Casimir inequalities for the spin-1 Heisenberg ladder with columnar dimerization

Each cell n ∈ ℤ has spins aₙ, bₙ, cₙ and dₙ of length 1 (ħ = 1), and

H = Σₙ [4 (aₙ·cₙ + bₙ·dₙ) + 2 (cₙ·aₙ₊₁ + dₙ·bₙ₊₁) + aₙ·bₙ + cₙ·dₙ].

Bound the ground-state energy per cell, e, in exact rationals by adding angular momenta.

Bounds and percentage ranges are rounded outwards (lower ends down, upper ends up). The gap and percentages come from the printed bounds.

Averaged over n, let x = ⟨aₙ·cₙ + bₙ·dₙ⟩/2, y = ⟨cₙ·aₙ₊₁ + dₙ·bₙ₊₁⟩/2 and z = ⟨aₙ·bₙ + cₙ·dₙ⟩/2, so that e = 8x + 4y + 2z. A block here is two groups of spins, with one coupling inside each and one between them. The pairs in a group of total length A add up to [A(A + 1) − Σs(s + 1)]/2, and groups of lengths A ≥ B have a scalar product in [−B(A + 1), AB]. A block's lowest level, averaged over its images under the lattice's symmetries, is a linear inequality on the means, and a linear program combines these.

Single bonds give x ≥ −2, y ≥ −2 and z ≥ −2, so e ≥ −16 − 8 − 4 = −28.

Blocks of three spins:
- c₁·(a₁ + a₂) ≥ −1×(2 + 1), so x + y ≥ −3 (the last optimum had −4).
- a₁·(b₁ + c₁) ≥ −1×(2 + 1), so x + z ≥ −3 (was −4).
Then e = 2x + 4(x + y) + 2(x + z) ≥ −4 − 12 − 6 = −22. An optimal point is x = −2, y = −1, z = −1. Such blocks of four, five or six gain nothing in x, y and z alone.

All two-group blocks of up to six among seven consecutive spins (ordered a₁, b₁, c₁, d₁, a₂, …), with 11 unknowns, stay at −22.

From above, take products of blocks in which two groups at full length are coupled to their least total spin. The projection theorem gives the moments, and a bond between blocks has their product. Periods of 1 and 2 cells were searched.
- Single spins, repeated every cell: point a₁, d₁ up and b₁, c₁ down. Then x = −1, y = −1 and z = −1, so e ≤ −14.
- Pairs, repeated every cell: couple a₁ with c₁ to a singlet, so that ⟨a₁·c₁⟩ = −2; likewise b₁ with d₁. Then x = −2, y = 0 and z = 0, so e ≤ −16.
- Up to five spins: nothing lower was found.

Numerically, weighted clusters of 8 spins certify e ≥ −19.434 (0.3 s for the best cluster tried), and a matrix-product state of bond dimension 32 certifies e ≤ −18.590 (1 s). The gap between the rational bounds −22 and −16 is 6.00, about 32% of |e| ≈ 18.590. By the numerical bounds, the rational lower bound's own error is 42 to 57% of that gap.

The matrix-product state has x = −1.6305, y = −0.9572 and z = −0.8588 (uncertified). Its excess over −22 is the sum of each inequality's slack times its multiplier:

inequality | slack | multiplier | product
x ≥ −2 | 0.3695 | 2 | 0.7390
x + y ≥ −3 | 0.4123 | 4 | 1.6492
x + z ≥ −3 | 0.5107 | 2 | 1.0214

These products, from the rounded means, add up to 3.4096.

With coupling J on the z bonds, e = 8x + 4y + 2Jz. Other blocks then matter too:
- c₁·(a₁ + d₁ + a₂) ≥ −1×(3 + 1), so x + y + z ≥ −4.

J | optimal x, y, z | e ≥
0 to 4 | −2, −1, −1 | −20 − 2J
4 to 16 | −1, −1, −2 | −12 − 4J